Ground-state bootstrap of a chain of double wells

On the whole of ℝ³, with ħ = 1, H = ½(p_x² + p_y² + p_z²) + V and
  V = −0.5(x² + y² + z²) + (x⁴ + y⁴ + z⁴) − 0.25(xy + yz).
Bound the ground energy E₀ on both sides.

Bounds, including derived ones, are rounded outwards (lower ones down, upper ones up). Widths and growth factors come from the printed numbers, and keep two significant digits.

Expanded, V = x⁴ + y⁴ + z⁴ − 0.5x² − 0.25xy − 0.5y² − 0.25yz − 0.5z². The ground state is invariant under (x, y, z) → (−x, −y, −z) and (x, z) → (z, x). The partial derivatives of V are
  V_x = 4x³ − x − 0.25y
  V_y = 4y³ − 0.25x − y − 0.25z
  V_z = 4z³ − 0.25y − z
Stationarity, ⟨[H, O]⟩ = 0, gives
  O = xp_x: ⟨p_x²⟩ = 4⟨x⁴⟩ − ⟨x²⟩ − 0.25⟨xy⟩
  O = yp_y: ⟨p_y²⟩ = 4⟨y⁴⟩ − 0.25⟨xy⟩ − ⟨y²⟩ − 0.25⟨yz⟩
  O = xp_y − yp_x: −4⟨x³y⟩ + 4⟨xy³⟩ − 0.25⟨x²⟩ − 0.25⟨xz⟩ + 0.25⟨y²⟩ = 0
  O = yp_z − zp_y: −4⟨y³z⟩ + 4⟨yz³⟩ + 0.25⟨xz⟩ − 0.25⟨y²⟩ + 0.25⟨z²⟩ = 0
So E₀ = ⟨ε⟩, with ε = 3x⁴ + 3y⁴ + 3z⁴ − x² − 0.5xy − y² − 0.5yz − z².

Every state has ⟨O†O⟩ ≥ 0, and the ground state also has ⟨O†[H, O]⟩ ≥ 0, as O cannot lower its energy. For O = ∂_x + W, with a polynomial W, these are ⟨P⟩ ≥ 0 and ⟨N⟩ ≥ 0, where
  P = xV_x + W² − W_x, N = ½V_xx − 2WV_x + 0.5|∇W|², and likewise in the other variables.

From below:
  O = ∂_x + x − 0.1y: P₁ = 4x⁴ − 0.45xy + 0.01y² − 1
  O = ∂_y − 0.1x + y − 0.1z: P₂ = 4y⁴ + 0.01x² − 0.45xy + 0.02xz − 0.45yz + 0.01z² − 1
  O = ∂_z − 0.1y + z: P₃ = 4z⁴ + 0.01y² − 0.45yz − 1
  ε − 0.5P₁ − 0.5P₂ − 0.5P₃ = x⁴ + y⁴ + z⁴ − 1.005x² − 0.05xy − 0.01xz − 1.01y² − 0.05yz − 1.005z² + 1.5
This equals 0.66 + vᵀGv, where the positive pivots of G's Gaussian elimination show that it is a sum of squares:
  v = (z², yz, y², xz, xy, x², 1), G = [1, 0, −0.03, 0, 0.022, −0.03, −0.5025; 0, 0.06, 0, −0.022, −0.004, 0.022, −0.025; −0.03, 0, 1, 0.004, 0, −0.03, −0.505; 0, −0.022, 0.004, 0.06, −0.022, 0, −0.005; 0.022, −0.004, 0, −0.022, 0.06, 0, −0.025; −0.03, 0.022, −0.03, 0, 0, 1, −0.5025; −0.5025, −0.025, −0.505, −0.005, −0.025, −0.5025, 0.84], pivots ≈ 1.0, 0.060, 1.0, 0.052, 0.049, 0.99, 0.021
Hence E₀ ≥ 0.66.

From above:
  O = ∂_x + 2.8x: N₄ = −22.4x⁴ + 11.6x² + 1.4xy + 3.42
  O = ∂_y + 2.8y: N₅ = −22.4y⁴ + 1.4xy + 11.6y² + 1.4yz + 3.42
  O = ∂_z + 2.8z: N₆ = −22.4z⁴ + 1.4yz + 11.6z² + 3.42
  −ε − 0.16N₄ − 0.17N₅ − 0.16N₆ = 0.584x⁴ + 0.808y⁴ + 0.584z⁴ − 0.856x² + 0.038xy − 0.972y² + 0.038yz − 0.856z² − 1.6758
This equals −2.7 + vᵀGv:
  v = (z², yz, y², xy, x², 1), G = [0.584, 0, −0.02, 0, 0, −0.428; 0, 0.04, 0, 0, 0, 0.019; −0.02, 0, 0.808, 0, −0.02, −0.486; 0, 0, 0, 0.04, 0, 0.019; 0, 0, −0.02, 0, 0.584, −0.428; −0.428, 0.019, −0.486, 0.019, −0.428, 1.0242], pivots ≈ 0.58, 0.040, 0.81, 0.040, 0.58, 0.050
Hence E₀ ≤ 2.7.

Give weight 1 to x, y and z and weight 2 to each momentum. Both conditions, for all O up to a total weight, and stationarity, for products of two such O, form a semidefinite program in the moments. Its least and greatest ⟨H⟩ bound E₀, and its duals are checked exactly. The width between the bounds is relative to the zero-point energy, E₀ − min V ≈ 1.88.

constraints | free moments | lower | upper | width | seconds
⟨V⟩ with position moments only | 13 | −0.3354 | none | — | 0.03
weight 2, without ⟨O†[H, O]⟩ ≥ 0 | 12 | 0.73 | none | — | 0.04
weight 2 (13 operators) | 12 | 0.73 | 2.58 | 0.98 | 0.06
weight 3 (32 operators) | 32 | 1.528 | 1.67 | 0.076 | 0.2
weight 4 (71 operators) | 65 | 1.539830 | 1.5431 | 0.0017 | 0.9
weight 5 (140 operators) | 129 | 1.53989406 | 1.5399018 | 4.1×10⁻⁶ | 7
weight 6 (259 operators) | 225 | 1.53989425 | 1.53989433 | 4.3×10⁻⁸ | 87

Trial states give E₀ ≤ 1.5444 (Hartree product) and E₀ ≤ 1.53989427 (24 oscillator states a variable). The bootstrap's upper bound passes the first at weight 4.

With constraints left out at weight 4, each bound's distance from the opposite end of the best interval, [1.53989425, 1.53989427], grows by the factor in brackets:

restriction | lower | upper
no product of two momenta | 1.53931 (×9.1) | 1.5432 (×1.0)
no O above weight 2 mixes variables | 1.53977 (×1.9) | 1.5438 (×1.2)
⟨O†O⟩ only without momenta | 0.92 (×9600) | 1.87 (×100)
⟨O†[H, O]⟩ ≥ 0 only to weight 3, stationarity kept | 1.528 (×190) | 1.67 (×41)
no O of weight 4 acts on x or z | 1.5321 (×120) | 1.626 (×27)

The same constraints bound other means. The further columns are uncertified.

mean of | certified at weight 4 | a loose optimum at weight 2, without ⟨O†[H, O]⟩ ≥ 0 | Hartree product state
x² | [0.3265, 0.3287] | 0.5060 | 0.33
y² | [0.3274, 0.3297] | 0.51 | 0.33
xy | [0.0170, 0.0183] | 0.064 | 0 within 10⁻⁴
xz | [0.0006, 0.0022] | 0.012 | 0 within 10⁻⁴
x⁴ | [0.28178, 0.28236] | 0.2560 | 0.28
p_x² | [0.7958, 0.7970] | 0.50 | 0.80

The loose optimum has ⟨x⁴⟩/⟨x²⟩² = 1.00, as if |x| took a single value, while the true ratio is in [2.608, 2.649]. The covariance of x and y is in [0.0170, 0.0183], so they are correlated. O = 0.85x + y + 0.85z − 0.08x³ − 0.01x²y − 0.01yz² − 0.08z³ has zero mean, ⟨O[H, O]⟩ ≤ 1.0987 and ⟨O²⟩ ≥ 0.7779, so E₁ − E₀ ≤ 1.413 (diagonalization gives 1.389).